Delsarte–Yudin and Cohn–Woo three-point bounds for 41 axes on ℝP⁴ with the Gaussian core exp(−5r²)

N = 41 undirected axes in ℝ⁵ act as classical particles. Two at an angle θ have the distance r = sin θ. The energy E sums exp(−5r²) over all 820 pairs, and E₀ is its minimum.

Bounds are rounded outwards (lower ones down, upper ones up). The percentages that pairs and triples leave or close come from the printed bounds, and shares of the slack are rounded so that they add up.

With t = cos²θ, a pair has f(t) = exp(5t − 5). The zonal polynomials of ℝP⁴ are P₁ = (5t − 1)/4, P₂ = (21t² − 14t + 1)/8, P₃ = (429t³ − 495t² + 135t − 5)/64, P₄ = (2431t⁴ − 4004t³ + 2002t² − 308t + 7)/128, … By the addition theorem, each structure factor S_k = 1 + (2/41) Σ_pairs P_k(t) is a sum of squares. For h = Σ c_k P_k,
E = 840.5 c₀ − 20.5 h(1) + Σ_pairs (f − h) + 20.5 Σ_(k≥1) c_k S_k,
so E₀ ≥ 840.5 c₀ − 20.5 h(1) if h ≤ f and c₁, c₂, … ≥ 0.

Where should h touch f? The uniform moments are ⟨t^j⟩ = 1/5, 3/35, 1/21, 1/33, … If S₁ to S_m vanished, a particle's 40 partners would have Σ t^j = 41⟨t^j⟩ − 1 = 36/5, 88/35, 20/21, 8/33, … up to j = m. Rule m, the Gauss or Radau quadrature for these sums, puts w partners at each root t of a polynomial. As f's derivatives are nonnegative, its Hermite interpolant there is an h ≤ f. Each has c_k ≥ 0, and proves E₀ ≥ 20.5 Σ w f. The last column is the rule's own 1 + Σ w P_(m+1)(t), which no real configuration can make negative. All entries are calculated from the unrounded t and w.
m | polynomial | t (w) | f(t) | lower bound | S_(m+1)
1 | 50t − 9 | 0.180 (40) | 0.01657 | 13.58 | −3.2
2 | t(63t − 22) | 0 (19.38), 0.349 (20.62) | 0.006738, 0.03862 | 19.001 | −0.50
3 | 273t² − 112t + 3 | 0.029 (22.85), 0.381 (17.15) | 0.007782, 0.04538 | 19.598 | 2.3
At m = 4, the rule has a root outside (0, 1). Rule 3 has S₅ = 1.1, S₆ = −0.21, S₇ = 1.9, S₈ = 0.82, S₉ = 1.0. Imposing S_k ≥ 0 up to k = 16 gives 19.610.

For an explicit h of degree 3, round the nodes to 0.03, 0.03, 0.38, 0.38 (doubled where h is tangent). Calculated unrounded and shown to 6 decimals, f's divided differences are
order 0: 0.007828, 0.007828, 0.045049, 0.045049
order 1: 0.039142, 0.106345, 0.225246
order 2: 0.19201, 0.339717
order 3: 0.42202
h = 0.007828 + 0.039142(t − 0.03) + 0.19201(t − 0.03)² + 0.42202(t − 0.03)²(t − 0.38)
= 0.006683 + 0.037623t + 0.006321t² + 0.42202t³
= 0.034845 + 0.186931 P₁ + 0.187911 P₂ + 0.062959 P₃.
Here f − h = (t − 0.03)²(t − 0.38)² f⁽⁴⁾(ξ)/24 ≥ 0, h(1) = 0.47265 and E₀ ≥ 19.59.

Could real particles follow rule 3? Call its shells A, B. The polynomials ℓ_a = Σ ℓ_ak P_k that are 1 on shell a and 0 on the others are 0.5145 − 2.2686 P₁, 0.4855 + 2.2686 P₁. Sums of their products would be uniform averages, so a pair in shell c, at t, would carry 41 Σ ℓ_ak ℓ_bk P_k(t)/n_k − ℓ_a(1)δ_bc − ℓ_b(1)δ_ac triangles with the other sides a and b, where n_k = 1, 14 counts harmonics. The table uses the unrounded t and ℓ.
ab on c | Gram determinant (best signs) | count
AA on A | 0.923 | 11.138
AB on A | 0.597 | 10.713
BB on A | 0.338 | 6.437
AA on B | 0.597 | 14.273
AB on B | 0.338 | 8.577
BB on B | 0.327 | 7.573
The counts aren't all integers.

For three distinct particles x, y, z let u = x·y, v = x·z, p = y·z − uv and q = (1 − u²)(1 − v²). The zonal polynomials of the azimuths about x become Q₀ = 1, Q₁ = p, Q₂ = (4p² − q)/3, Q₃ = 2p³ − pq, Q₄ = (16p⁴ − 12p²q + q²)/5, Q₅ = (16p⁵ − 16p³q + 3pq²)/3, … Averaged over triples, for i, j of the parity of k, M_k[i, j] = 39⟨u^i v^j Q_k⟩ + ⟨u^(i+j) (1 − u²)^k⟩ is positive semidefinite, by the same addition theorem, and the Gram determinant requires q ≥ p². A semidefinite program adds this up to total degree D, and interval arithmetic verifies its bound.
D | moments | nearest shells t (w) with w > 0.06, uncertified | lower bound | seconds
12 | 33 | 0 (7.1), 0.05 (16), 0.38 (16.9) | no gain | 0.2
16 | 63 | 0.0005 (6.8), 0.04 (15.1), 0.15 (1.5), 0.38 (16.6) | 19.623 | 0.6
20 | 107 | 0.01 (15.1), 0.08 (8.3), 0.37 (12.5), 0.41 (4.1) | 19.6388 | 4.3
24 | 168 | 0.02 (18.8), 0.12 (4.9), 0.39 (16.3) | 19.6475 | 41

The best of 1000 numerical descents has, numerically, 17 kinds of site, with t from 0 to 0.537. Its verified energy gives 19.6475 ≤ E₀ ≤ 19.7345. Random positions average 33.55, so the correlation energy (the amount that the upper bound saves) is 13.82. Pairs alone leave 0.90% of the correlation energy. Triples close 0% of that at D = 12, 10.4% at D = 16, 23.1% at D = 20 and 30.1% at D = 24, leaving 0.63%.

At D = 20 the gain over pairs (uncertified) falls to 64% without M₁, 60% without M₂ and 59% without M₃. It stays above 95% without any one of q ≥ p², M₀, M₄ and M₅. These tests don't cover the other constraints. At D = 24, S₁ to S₇ are 0, 0, 0.00034, 2.4, 0.83, 0.32, 1.4 in the relaxed optimum (where 0 means under 10⁻⁴) and 0.00011, 0.0049, 0.011, 2.4, 0.65, 0.58, 1.2 in the trial. On the trial, the certificate's slack comes from penalized triangles (44%), M₃ (19%), M₄ (16%), M₂ (8%) and smaller terms (13%).